Delsarte–Yudin bounds for 19 particles on the sphere S¹² with the Gaussian core exp(−2r²)

N = 19 classical particles lie on the unit sphere in ℝ¹³, and r is the chord between two. The energy E sums exp(−2r²) over all 171 pairs, and E₀ is its minimum.

Bounds are rounded outwards (lower ones down, upper ones up). Gaps come from the printed bounds.

With t = x·y = 1 − r²/2, a pair has f(t) = exp(4t − 4). The zonal polynomials of S¹² are P₁ = t, P₂ = (13t² − 1)/12, P₃ = (5t³ − t)/4, P₄ = (85t⁴ − 30t² + 1)/56, … By the addition theorem, each structure factor S_k = 1 + (2/19) Σ_pairs P_k(t) is a sum of squares. For h = Σ c_k P_k,
E = 180.5 c₀ − 9.5 h(1) + Σ_pairs (f − h) + 9.5 Σ_(k≥1) c_k S_k,
so E₀ ≥ 180.5 c₀ − 9.5 h(1) if h ≤ f and c₁, c₂, … ≥ 0.

Where should h touch f? The uniform moments are ⟨t^j⟩ = 0, 1/13, 0, … If S₁ to S_m vanished, a particle's 18 partners would have Σ t^j = 19⟨t^j⟩ − 1 = −1, 6/13, −1, … up to j = m. Rule m, the Gauss or Radau quadrature for these sums, puts w partners at each root t of a polynomial. As f's derivatives are nonnegative, its Hermite interpolant there is an h ≤ f. Each has c_k ≥ 0, and proves E₀ ≥ 9.5 Σ w f. The last column is the rule's own 1 + Σ w P_(m+1)(t), which no real configuration can make negative. All entries are calculated from the unrounded t and w.
m | polynomial | t (w) | f(t) | lower bound | S_(m+1)
1 | 18t + 1 | −1/18 (18) | 0.01467 | 2.507 | −0.44
2 | (t + 1)(221t + 7) | −1 (0.44), −0.032 (17.56) | 0.0003355, 0.01614 | 2.6926 | 0.69
At m = 3, 65t² + 156t + 7 has a root outside (−1, 1). Rule 2 has S₄ = 1.7, S₅ = 0.51, S₆ = 1.4, S₇ = 0.58, S₈ = 1.5, and nothing negative up to k = 14, so by duality those degrees add nothing.

For an explicit h of degree 2, round the nodes to −1, −0.05, −0.05 (doubled where h is tangent). Calculated unrounded and shown to 6 decimals, f's divided differences are
order 0: 0.000335, 0.014996, 0.014996
order 1: 0.015432, 0.059982
order 2: 0.046895
h = 0.000335 + 0.015432(t + 1) + 0.046895(t + 1)(t + 0.05)
= 0.018112 + 0.064672t + 0.046895t²
= 0.021719 + 0.064672 P₁ + 0.043288 P₂.
Here f − h = (t + 1)(t + 0.05)² f⁽³⁾(ξ)/6 ≥ 0, h(1) = 0.129679 and E₀ ≥ 2.688.

The best of 1000 numerical descents has, numerically, 2 kinds of site (10 + 9). Its pairs lie at t = −1 (×5), −1/8 (×36), 0 (×130), where f = 0.0003355, 0.01111, 0.01832. Its verified energy gives 2.6926 ≤ E₀ ≤ 2.7827. Relative to the upper bound, the gap is 9.9% at degree 1 and 3.2% at 2.

Of the remaining gap of 0.0901, Σ (f − h) supplies 34.8% (all shares are uncertified, and from unrounded values). Here the trial's pairs are assigned to the relaxed optimum's nearest shell in t:
r | partners, relaxed | partners, trial | share of gap
1.436 | 17.6 | 17.47 | 34.8%
2.000 | 0.44 | 0.53 | under 0.1%
The S_k supply 65.2%. Forbidding P_k at degree 2 adds the last column to the relative gap. A 0 means zero within the solvers' tolerance.
k | c_k | relaxed S_k | trial S_k | share of gap | loss
1 | 0.0677 | 0 | 0 | 0% | 95%
2 | 0.0460 | 0 | 0.13 | 65.2% | 6.6%

No slack term can exceed the gap, so a ground state has every r ≥ 0.95 (by interval bounds on the last f − h; the trial's least is 1.414) and S₁ ≤ 0.0901/(9.5c₁) ≤ 0.15, or |Σx| ≤ 1.7.